Closed-walk bounds for the Kitaev model on a modulated hyperoctagon lattice, K = (3, 2, 1)

Spins 1/2, with their three Pauli matrices Γ, sit on an infinite hyperoctagon lattice with a periodic pattern of couplings. Its 3D cell has eight sites (A1 to A8), and A8(−1,0,0) is A8 shifted by (−1,0,0) cells. Each cell's twelve bonds form three symmetry classes:
class 1, K₁ = 3: A1–A8, A2–A3, A4–A5, A6–A7 (making dimers)
class 2, K₂ = 2: A1–A2, A3–A8(−1,0,0), A4–A7(1,0,0), A5–A6 (making dimers)
class 3, K₃ = 1: A1–A4, A2–A5(0,−1,0), A3–A6(0,−1,1), A7–A8(−1,0,−1) (making dimers)
A site uses a different Γ for each of its bonds in H = Σ K ΓᵢΓⱼ. Bound the ground-state energy per site, e, without assuming a flux sector.

Bounds are rounded outwards (lower ones down, upper ones up). Gaps come from the printed bounds.

Kitaev's mapping turns H into free Majorana fermions with conserved bond signs uᵢⱼ = −uⱼᵢ = ±1. For the best signs, e = −⟨|ε|⟩/2, averaged over the eigenvalues ε of Mᵢⱼ = iKuᵢⱼ. Row sums show |ε| ≤ 6. The moments μₙ = ⟨εⁿ⟩ count closed walks, and odd loops cancel against their reverses. Let w₁, w₂, w₃, w₄, w₅, w₆ be the mean product of iu around these loops, from −1 (π flux) to 1:
w₁: A1–A4–A7(1,0,0)–A6(1,0,0)–A5(1,0,0)–A4(1,0,0)–A1(1,0,0)–A2(1,0,0)–A3(1,0,0)–A8, four decagons a cell
w₂: A1–A2–A3–A8(−1,0,0)–A7(0,0,1)–A6(0,0,1)–A3(0,1,0)–A2(0,1,0)–A5–A4, four decagons a cell
w₃: A1–A2–A5(0,−1,0)–A6(0,−1,0)–A3(0,0,−1)–A8(−1,0,−1)–A7–A6–A5–A4, four decagons a cell
w₄: A1–A4–A5–A2(0,1,0)–A1(0,1,0)–A8(0,1,0)–A3(1,1,0)–A2(1,1,0)–A5(1,0,0)–A4(1,0,0)–A1(1,0,0)–A2(1,0,0)–A3(1,0,0)–A8, four 14-site loops a cell
w₅: A1–A2–A5(0,−1,0)–A4(0,−1,0)–A7(1,−1,0)–A6(1,−1,0)–A5(1,−1,0)–A2(1,0,0)–A1(1,0,0)–A4(1,0,0)–A5(1,0,0)–A6(1,0,0)–A7(1,0,0)–A4, four 14-site loops a cell
w₆: A2–A3–A8(−1,0,0)–A7(0,0,1)–A6(0,0,1)–A3(0,1,0)–A2(0,1,0)–A5–A6–A7–A8(−1,0,−1)–A3(0,0,−1)–A6(0,−1,0)–A5(0,−1,0), four 14-site loops a cell
With ΣK² = 14 at A1,
  μ₂ = 14
  μ₄ = 294
  μ₆ = 7076
  μ₈ = 182182
  μ₁₀ = 4888044 + 12960w₁ + 3240w₂ + 1440w₃
  μ₁₂ = 134903292 + 1337472w₁ + 357696w₂ + 176256w₃
  μ₁₄ = 3800939016 + 85839264w₁ + 24439968w₂ + 12989088w₃ + 163296w₄ + 72576w₅ + 18144w₆

Cauchy–Schwarz gives e ≥ −√μ₂/2 ≥ −1.8709. An even polynomial that touches t = |ε| from above at 2 and 5 uses more:
  5900 + 2211t² − 68t⁴ + t⁶ − 6860t = (t − 2)²(t − 5)²(59 + 14t + t²) ≥ 0.
Averaging gives 6860⟨|ε|⟩ ≤ 23938 for any flux. So e ≥ −11969/6860 > −1.7448.

For a trial sector, take u = 1 along each bond as listed, but −1 on A2–A5(0,−1,0), repeated in every cell. Then w₁ = 1, w₂ = 1, w₃ = 1, w₄ = 1, w₅ = 1 and w₆ = 1, and this sector has μ₄ = 294 and μ₆ = 7076. Hölder's inequality gives e ≤ −√(μ₂³/μ₄)/2 ≤ −1.5275, and polynomials under |ε| of degree 8, 12, 16, 20 and 32 give −1.6477, −1.6872, −1.6992, −1.7067 and −1.7130. An uncertified band sum is −1.7154.

Any even polynomial above |ε| on [0, 6] bounds e from below once every loop is given its worst flux. A linear program picks one of each degree, and Sturm's theorem checks it. The last two columns describe the uncertified optimum, and like the gap they use the loop relations.
degree | loop types | e ≥ | with loop relations | relative gap to −1.7130 | touches at t | w₁, w₂, w₃, w₄
2 | 0 | −1.8709 | −1.8709 | 9.2% | 3.7 | –
4 | 0 | −1.7899 | −1.7899 | 4.5% | 3.1, 6.0 | –
6 | 0 | −1.7427 | −1.7427 | 1.7% | 2.3, 5.0 | –
8 | 0 | −1.7324 | −1.7324 | 1.1% | 2.0, 4.7, 6.0 | –
10 | 3 | −1.7259 | −1.7259 | 0.75% | 1.8, 4.2, 5.4 | 1, 1, 1
12 | 3 | −1.7230 | −1.7230 | 0.58% | 1.6, 3.7, 5.1, 6.0 | 1, 1, 1
14 | 6 | −1.7202 | −1.7202 | 0.42% | 1.4, 3.1, 4.7, 5.6 | 1, 1, 1, 1
16 | 18 | −1.7195 | −1.7191 | 0.36% | 1.3, 2.9, 4.5, 5.4, 6.0 | 1, 1, −1, 1
18 | 49 | −1.7185 | −1.7180 | 0.29% | 1.2, 2.6, 4.2, 5.1, 5.7 | 1, 1, −0.35, 1
20 | 94 | −1.7180 | −1.7176 | 0.27% | 1.2, 2.5, 3.9, 4.9, 5.6, 6.0 | 1, 1, −1, 1
Loops of types 2 and 3 merge into one of type 6, whose sign is their product. That relation requires w₂ − w₃ + w₆ ≤ 1. Without the relations, the optimum at degree 18 has w₂ = 1, w₃ = −1 and w₆ = 1, which makes the left side 3.

The best lower bound is the table's entry for degree 20 with loop relations, from a separate polynomial that isn't printed. So −1.7176 ≤ e ≤ −1.7130. The 0.0046 between the bounds is too wide for this energy argument to fix the sign of w₁, w₂ or w₃. Only w₁, w₂ and w₃ were tested in this way.